Klein–Gordon levels of a spinless particle in a half-screened charge, from both sides

In the continuum in two dimensions (ħ = c = 1, unit mass), (E − V)²ψ = (1 − ∇²)ψ with V = −0.175(1 + e^(−0.2r))/r. The less singular solution is taken at r = 0. Bound the lowest positive E for |m| = 1, |m| = 2 and |m| = 3. Errors are relative to the binding energy 1 − E.

Bounds are rounded outwards (lower ones down, upper ones up). Errors come from the printed numbers.

In each sector, and for any φ(r), completing a square gives 1 − ∇² ≥ M = 1 + φ′ + (2|m| + 1)φ/r − φ². A solution needs (E − V)² ≥ M somewhere, and V ≤ 0, so E ≥ inf L with L = V + √M. From above, a trial energy E < 1 is at or above the level once ⟨(E − V)²⟩ ≥ 1 + ⟨p²⟩ in some state, so any reduced radial function u gives E ≤ ⟨V⟩ + √(1 + ⟨p²⟩ − ⟨V²⟩ + ⟨V⟩²). From a simple start, and with coefficients from convex optimization, each step adds the term that does best and can be rounded and proved in interval arithmetic, with near ties going to the shorter formula. A few of the others, picked by rank, are compared with it, using unrounded and uncertified optima. The tables give L at a few radii, the lower bound's error, and the time to round and prove it. Errors are measured from the middle of a validated node count's interval.

Take |m| = 1. As V ≥ −0.35/r, N = ½ + √(1 − 0.1225) ≈ 1.43675 gives E ≥ N/√(N² + 0.1225) ≥ 0.9715 (158%).
1. With φ = 0.36/r + 0.162, M = 0.5904/r² + 0.36936/r + 0.973756 and L ≥ 0.9867, tightest at r ≈ 4.0 and ∞.
2. Adding r/(10 + r) removes 97% of the error. That gain would be 94% as large with 1/(20 + r) and 53% with e^(−r). With φ = 0.0633/r + 0.237 − 0.1106r/(10 + r), M = 0.12259311/r² + 0.6809958/r + 0.943831 − 0.42839804/(10 + r) + 0.0524244r/(10 + r) + 0.1106r/(10 + r)² − 0.01223236r²/(10 + r)² and L ≥ 0.98891, tightest at r ≈ 4.1 and 12.
3. Adding r/(400 + r²) removes 71% of the error. That gain would be 63% as large with r e^(−0.05r) and 15% with r/√(1 + r²). With φ = 0.0633/r + 0.2339 − 0.0864r/(10 + r) − 4r/(9(400 + r²)), φ′ + 3φ/r = 0.1266/r² + 0.7017/r − 0.0864(40 + 3r)/(10 + r)² − 8(800 + r²)/(9(400 + r²)²) and L ≥ 0.98895, tightest at r ≈ 2.9 and 11.
4. Adding r/√(100 + r²) removes 59% of the error. That gain would be 78% as large with e^(−r) and 9.6% with e^(−0.02r). With φ = 0.06326/r + 0.2339 − 0.0794r/(10 + r) − 0.345r/(400 + r²) − 0.00769r/√(100 + r²), φ′ + 3φ/r = 0.12652/r² + 0.7017/r − 0.0794(40 + 3r)/(10 + r)² − 0.69(800 + r²)/(400 + r²)² − 0.00769(400 + 3r²)/(100 + r²)^(3/2) and L ≥ 0.9889599, tightest at r ≈ 4.0, 13 and 39.
A node count gives 0.98896672 < E < 0.98896673.
step | L(2) | L(5.1) | L(9.7) | L(17) | L(30) | error | time
1 | 0.9967 | 0.9872 | 0.9884 | 0.9881 | 0.9875 | 21% | 50 ms
2 | 0.989281 | 0.988922 | 0.988923 | 0.988955 | 0.989375 | 0.51% | 0.1 s
3 | 0.988988 | 0.988973 | 0.988953 | 0.988971 | 0.988994 | 0.15% | 0.3 s
4 | 0.9890513 | 0.9889626 | 0.9889621 | 0.9889613 | 0.9889614 | 0.062% | 0.4 s
u = r^(3/2) e^(−0.19r) has ⟨p²⟩ = 0.0361, ⟨V⟩ = −86583/3048625 ≈ −0.028401 and ⟨V²⟩ ≈ 0.001545, so the root is about 1.017527 and E ≤ 0.98913 (1.5%). u = r^1.33 e^(−0.17r) has ⟨p²⟩ ≈ 0.0370446, ⟨V⟩ ≈ −0.0289028 and ⟨V²⟩ ≈ 0.0017662, so the root is about 1.0178967 and E ≤ 0.988994 (0.25%). The Schrödinger level, near 0.989530 with its rest mass, is too high by about 5.1%.

Take |m| = 2. As V ≥ −0.35/r, N = ½ + √(4 − 0.1225) ≈ 2.46914 gives E ≥ N/√(N² + 0.1225) ≥ 0.99010 (292%).
1. With φ = 0.26/r + 0.067, M = 0.9724/r² + 0.30016/r + 0.995511 and L ≥ 0.997431, tightest at r ≈ 37.
2. Adding r/√(2500 + r²) removes 86% of the error. That gain would be 99.5% as large with r/(400 + r²). With φ = 0.365/r + 0.05552 + 0.0139r/√(2500 + r²), M = 1.326775/r² + 0.2370704/r + 0.9969175296 + 0.073253/√(2500 + r²) − 0.001543456r/√(2500 + r²) − 0.00019321r²/(2500 + r²) − 0.0139r²/(2500 + r²)^(3/2) and L ≥ 0.9974672, tightest at r ≈ 12, 32 and 74.
3. Adding e^(−0.5r) removes 68% of the error. That gain would be 93% as large with r e^(−0.2r). With φ = 0.345/r + 0.05644 + 0.01301r/√(2500 + r²) − 0.183e^(−0.5r), φ′ + 5φ/r = 1.38/r² + 0.2822/r + 0.06505(3000 + r²)/(2500 + r²)^(3/2) + 0.0915(r − 10)e^(−0.5r)/r and L ≥ 0.9974712, tightest at r ≈ 13, 33 and 72.
A node count gives 0.997473065 < E < 0.997473066.
step | L(10) | L(24) | L(38) | L(58) | L(90) | error | time
1 | 0.997604 | 0.997490 | 0.997432 | 0.997470 | 0.997539 | 1.7% | 50 ms
2 | 0.9974852 | 0.9974710 | 0.9974682 | 0.9974686 | 0.9974688 | 0.23% | 0.2 s
3 | 0.9974956 | 0.9974739 | 0.9974717 | 0.9974720 | 0.9974726 | 0.074% | 0.3 s
u = r^(5/2) e^(−0.074r) has ⟨p²⟩ = 0.005476, ⟨V⟩ ≈ −0.00525207 and ⟨V²⟩ ≈ 0.00003591, so the root is about 1.00273011 and E ≤ 0.9974781 (0.20%). u = r^2.29 e^(−0.0681r) has ⟨p²⟩ ≈ 0.005538070, ⟨V⟩ ≈ −0.005287146 and ⟨V²⟩ ≈ 0.000037633, so the root is about 1.002760386 and E ≤ 0.99747324 (0.0069%).

Take |m| = 3. As V ≥ −0.35/r, N = ½ + √(9 − 0.1225) ≈ 3.47951 gives E ≥ N/√(N² + 0.1225) ≥ 0.99497 (302%).
1. With φ = 0.14/r + 0.0486, M = 0.8204/r² + 0.326592/r + 0.99763804 and L ≥ 0.998734, tightest at r ≈ 69.
2. Adding r/(25 + r²) removes 96% of the error. That gain would be 98% as large with r/√(2500 + r²). With φ = 1.03/r + 0.050044 − 1.0239r/(25 + r²), M = 5.1191/r² + 0.24721736/r + 0.997495598064 − 6.081966/(25 + r²) + 0.1024801032r/(25 + r²) + 0.99942879r²/(25 + r²)² and L ≥ 0.99874696, tightest at r ≈ 64 and ∞.
3. Adding e^(−0.05r) removes 65% of the error. That gain would be 99% as large with r e^(−0.2r). With φ = 1.26/r + 0.05003 − 1.25275r/(25 + r²) − 0.00108e^(−0.05r), φ′ + 7φ/r = 7.56/r² + 0.35021/r − 2.5055(100 + 3r²)/(25 + r²)² + 0.000054(r − 140)e^(−0.05r)/r and L ≥ 0.99874731, tightest at r ≈ 52 and 92.
A node count gives 0.9987474949 < E < 0.9987474950.
step | L(30) | L(51) | L(76) | L(110) | L(200) | error | time
1 | 0.998859 | 0.998745 | 0.998735 | 0.998746 | 0.998771 | 1.1% | 60 ms
2 | 0.99875358 | 0.99874729 | 0.99874704 | 0.99874727 | 0.99874730 | 0.043% | 0.2 s
3 | 0.99874818 | 0.99874732 | 0.99874733 | 0.99874734 | 0.99874753 | 0.015% | 0.3 s
u = r^(7/2) e^(−0.05r) has ⟨p²⟩ = 1/400 = 0.0025, ⟨V⟩ = −547/218700 ≈ −0.0025011431 and ⟨V²⟩ ≈ 0.0000073121, so the root is about 1.0012486922 and E ≤ 0.998747550 (0.0044%). u = r^3.47 e^(−0.0498r) has ⟨p²⟩ ≈ 0.0025231391, ⟨V⟩ ≈ −0.0025127315 and ⟨V²⟩ ≈ 0.0000073914, so the root is about 1.0012602367 and E ≤ 0.998747506 (0.00088%).

Without the node counts, the best bounds above put the steps from one of these levels to the next between 0.008477 and 0.008514, and between 0.0012740 and 0.0012764.